Contact forces on a line: energy bounds for AAABC with masses 1 : 1 : 1

Particles on a continuous line, at zero total momentum, have H = Σpᵢ²/2mᵢ − Σgᵢⱼ δ(xᵢ − xⱼ), with ħ = 1, masses m_A = 1, m_B = 1 and m_C = 1, and couplings g_AA = 2, g_AB = 4, g_AC = 2 and g_BC = −1. Like particles are bosons. Bound the bottom E of the spectrum of AAABC, and test its stability.

Bounds given as decimals are rounded outwards (lower ones down, upper ones up), and decimal values of ε down. Percentages come from the printed numbers.

Pairs. If the kinetic energy is shared out as Σaᵢⱼpᵢⱼ², with pᵢⱼ conjugate to xᵢ − xⱼ, each attractive pair contributes at least −g²/4a. With μ the reduced mass, the naive a = 1/(8μ) drops the pairs' overall motion, and Hall and Post's a = (mᵢ + mⱼ)/(2μΣm) does not. Their optimized version also mixes spectators' momenta into each pᵢⱼ (particles are numbered alphabetically). Percentages are gaps to the best upper bound, relative to its size.
The attractive pairs AA, AB and AC get a = (1/4, 1/4, 1/4) and E ≥ 3 × (−4) + 3 × (−16) + 3 × (−4) = −72 (148%), or a = (2/5, 2/5, 2/5) and E ≥ 3 × (−5/2) + 3 × (−10) + 3 × (−5/2) = −45 (55%). With p₁₂ = (p₁ − p₂)/2, p₁₄ = (p₁ − p₄)/2 − (7/81)(p₂ + p₃) + (1/162)p₅ and p₁₅ = (p₁ − p₅)/2 + (7/52)(p₂ + p₃) + (5/26)p₄, the shares can be a = (0.3267, 0.5948, 0.3773), rounded down, and E ≥ −37.31 (28%).

Orderings. Cut space into the orderings of the particles, and split each contact's g into shares y and y′ for the two orderings that meet there. In one ordering, give the particles numbers u that step up by y from left to right. Completing the squares |∂ᵢΨ + 2mᵢuᵢΨ|², with Σmu shifted to 0, absorbs those shares and leaves the energy ε = −2[Σmu² − (Σmu)²/Σm], so E ≥ min ε. One choice is y = g/2. Another is Barta's, 2mᵢuᵢ = −∂ᵢ ln ψ for ψ = exp(−Σκᵢⱼ|xᵢ − xⱼ|) with κ = μg, and then ε is ψ's local energy. Mirror images are counted together.
Here κ = 1 (AA), 2 (AB), 1 (AC) and −1/2 (BC).
ordering | ε for y = g/2 | 2mu from ψ | its ε
AAABC | −112/5 | −5, −3, −1, 13/2, 5/2 | −167/4
AAACB | −58/5 | −5, −3, −1, 7/2, 11/2 | −155/4
AABAC | −52 | −5, −3, 5/2, 3, 5/2 | −111/4
AABCA | −17 | −5, −3, 5/2, 1/2, 5 | −131/4
AACAB | −148/5 | −5, −3, 3/2, 1, 11/2 | −135/4
AACBA | −67/5 | −5, −3, 3/2, 3/2, 5 | −127/4
ABAAC | −232/5 | −5, −3/2, 1, 3, 5/2 | −87/4
ABACA | −232/5 | −5, −3/2, 1, 1/2, 5 | −107/4
ACAAB | −148/5 | −5, −1/2, −1, 1, 11/2 | −115/4
BAAAC | −148/5 | −11/2, −1, 1, 3, 5/2 | −95/4
Halving is limited by AABAC, where u = (0, 1, 3, 5, 6) and E ≥ −2[71 − 15²/5] = −52 (79%). Barta's choice is limited by AAABC, and gives E ≥ −167/4 (44%).

Best shares. Maximizing min ε, with y + y′ ≥ g at each contact, is a convex problem, whose solution is rounded here. The last column compares its multipliers with the orderings' probabilities in the best one-term trial state, each rounded so that they add up to 1.
ordering | y | ε | probability
AAABC | 1, 1, 2.87, −1.58 | −29.27 | 0.124 / 0.102
AAACB | 1, 1, 1.94, 0.58 | −29.38 | 0.059 / 0.053
AABAC | 1, 2.16, 1.13, −0.2 | −29.34 | 0.136 / 0.143
AABCA | 1, 2.52, −0.94, 2.2 | −29.34 | 0.089 / 0.083
AACAB | 1, 1.81, 0.06, 2.08 | −29.17 | 0.072 / 0.064
AACBA | 1, 2.04, −0.06, 1.92 | −29.43 | 0.075 / 0.072
ABAAC | 1.51, 1.84, 1, 0.04 | −29.42 | 0.139 / 0.161
ABACA | 1.73, 1.48, −0.04, 1.96 | −29.21 | 0.094 / 0.094
ACAAB | 1.78, 0.19, 1, 2.27 | −29.44 | 0.087 / 0.084
BAAAC | 2.49, 1, 1, 0.22 | −29.28 | 0.125 / 0.144
So E ≥ −29.44, and with six decimals in y, E ≥ −29.33 (0.89%, 0.1 s).

Upper bounds. The state exp(−Σ c × gap between neighbours) is continuous if each rate c depends only on the two groups that the gap separates, and an ordering then has weight Π1/c, as does its mirror image.
Barta's ψ has c = 5 (A|AABC), 11/2 (B|AAAC), 5/2 (C|AAAB), 8 (AA|ABC), 13/2 (AB|AAC), 11/2 (AC|AAB) and 9 (BC|AAA), and the weighted mean of its ε gives E ≤ −28.67. Rates (5, 5.6, 2.9, 7.8, 6.9, 6, 8.4) give −29.00, and a sum of six such terms gives −29.07 (1.7 s).

Result. The same method bounds the fragments, whose energies are the break-up thresholds. For the whole cluster, −29.33 ≤ E ≤ −29.07. The thresholds obey E(AAAB) ≥ −23.44, E(AABC) ≥ −14.18, E(AAB) + E(AC) ≥ −12.50 and E(AAAC) ≥ −10.00, and the rest are no lower than the last, so AAABC is stable by at least 5.6.